Bosons with frustrated hopping on the ruby lattice at filling 1

Each site of the infinite ruby lattice (the 3.4.6.4 tiling) holds any number of bosons, n = b†b. A site has 2 hexagon bonds and 2 triangle bonds.
H = Σ_hexagon K_ij + ½ Σ_triangle K_ij + Σ u_i, with K_ij = b_i†b_j + h.c. and u = (3/2)n(n − 1).
Bound e, the lowest energy per site at mean density ⟨n⟩ = 1.

Bounds and percentage ranges are rounded outwards (lower ends down, upper ends up). Gaps and other percentages come from the printed numbers.

Anderson's bound writes H as a sum of overlapping cluster Hamiltonians h, each at least its lowest level. A chemical potential handles the density: replacing u by v = u + 0.3n shifts e by 0.3. Each h conserves N = Σ n, so small N can be diagonalized (levels at or near the minimum are rounded down, to certified floors). For the tail of large N, h is bounded by a sum of one-site floors, since ±K_ij ≤ n_i + n_j.
A hexagon bond has h = K₁₂ + (1/3)(v₁ + v₂). On |0, 2⟩, |1, 1⟩, |2, 0⟩ it is [1.2, √2, 0; √2, 0.2, √2; 0, √2, 1.2]. For N = 0…4 the lowest levels are 0, −0.9, −1.3616, −1.346, −0.847. For whole n the floor is 0.5n² − 1.4n ≥ n − 2.8 on each end, so h ≥ N − 5.6, which is at least −0.6 from N = 5 on.
A triangle bond has 1/2 times the h of a hexagon bond.
So e ≥ −0.3 − 1.3616 − 0.6808 ≥ −2.343.

For the star of bonds around a site, let h be 0.59u + 0.29n at the centre, plus the mean of 0.29u + 0.39n + K over its 2 hexagon neighbours, plus the mean of 0.12u + 0.26n + 0.5K over its 2 triangle neighbours. For N = 0…8 the lowest levels are 0, −0.557, −0.861, −1.032, −1.11, −1.1117, −1.043, −0.907, −0.704, and none is below −0.437 from there to N = 11. For whole n the floor is 0.885n² − 2.095n ≥ 0.3n − 1.51 on the centre, 0.2175n² − 0.5225n ≥ 0.3n − 0.775 on each of 2 tips and 0.09n² − 0.21n ≥ 0.3n − 0.72 on each of 2 tips, so h ≥ 0.3N − 4.5, which is at least −0.9 from N = 12 on. The stars add up to H with u replaced by u + 0.94n, so e ≥ −0.94 − 1.1117 ≥ −2.052.

Trial states bound e from above. The best Gutzwiller product of one-site states that was found has probabilities P(0), P(1), … ≈ 0.263, 0.549, 0.172, 0.015, 0.001, <0.001, … with |⟨b⟩| = 0.91 on 8 of 12 sites, and 0.206, 0.513, 0.242, 0.037, 0.002, <0.001, … with |⟨b⟩| = 1.01 on 4 of 12 sites; its phases are optimized over a 12-site cell. From its unrounded amplitudes, on-site energy 0.811 and hopping −2.107 give e ≤ −1.296. Products of clusters of 2 sites, holding 1/2 of the hexagon bonds, give −1.324. Those of 3 sites, holding 2/3 of the hexagon bonds, give −1.339. Those of 4 sites, holding 2/3 of the hexagon bonds and 1/6 of the triangle bonds, give −1.340.

In the table, a cluster's bonds first have equal weights within a class, each with its share of its ends. Then each u, n and bond gets its own weight. The chemical potential is optimized for every entry. Sectors up to the listed N (lower for a row's smaller clusters) are certified one by one. A star's rim is the bonds among its tips. An asterisk means that the tail's floor is reached, so a higher N could do better. Gaps from the reweighted bounds to −1.340 are relative to T = 2.11, the size of the hopping energy in the cluster product.
clusters | sites | N ≤ | states in the largest sector | e ≥ (equal) | e ≥ (reweighted) | gap | seconds
bonds | 2, 2 | 24 | 25 | −2.343 | −2.343 | 48% | 0.3
pairs of adjacent bonds of one class | 3, 3 | 8 | 45 | −2.179 | −2.172 | 39% | 0.3
triangles + hexagon bonds | 3, 2 | 12 | 91 | −1.885 | −1.856 | 24% | 0.6
4-rings | 4 | 10 | 286 | −2.115 | −2.115 | 37% | 0.3
stars | 5 | 13 | 2380 | −2.056 | −2.052 | 34% | 12
stars with their rims | 5 | 13 | 2380 | −1.689 | −1.647* | 15% | 8

For the stars with their rims, leaving the weights of n, of u or of the bonds unoptimized gives −1.653, −1.684 or −1.655. With all weights free, also making equivalent sites agree on every P(n) up to n = 4 gives −1.623. Thus −1.623 ≤ e ≤ −1.340, and the Gutzwiller bound is too high by 2.0% to 16% of T.

With the hopping scaled by s, using reweighted stars with their rims:
s | e ≥ | Gutzwiller e ≤ | its largest |⟨b⟩|
1/4 | −0.142 (limited by the tail) | −0.008 | 0.51
1/2 | −0.552 (limited by the tail) | −0.322 | 0.89
3/4 | −1.078 (limited by the tail) | −0.784 | 0.97
5/4 | −2.238 (limited by the tail) | −1.832 | 1.03
3/2 | −2.841 (limited by the tail) | −2.384 | 1.05
2 | −4.068 (limited by the tail) | −3.512 | 1.07
As e is concave in s, the true hopping energy at s = 1 is at least (−4.068 + 1.34)/1 = −2.728 and at most (−1.34 + 0.142)/0.75 < −1.597.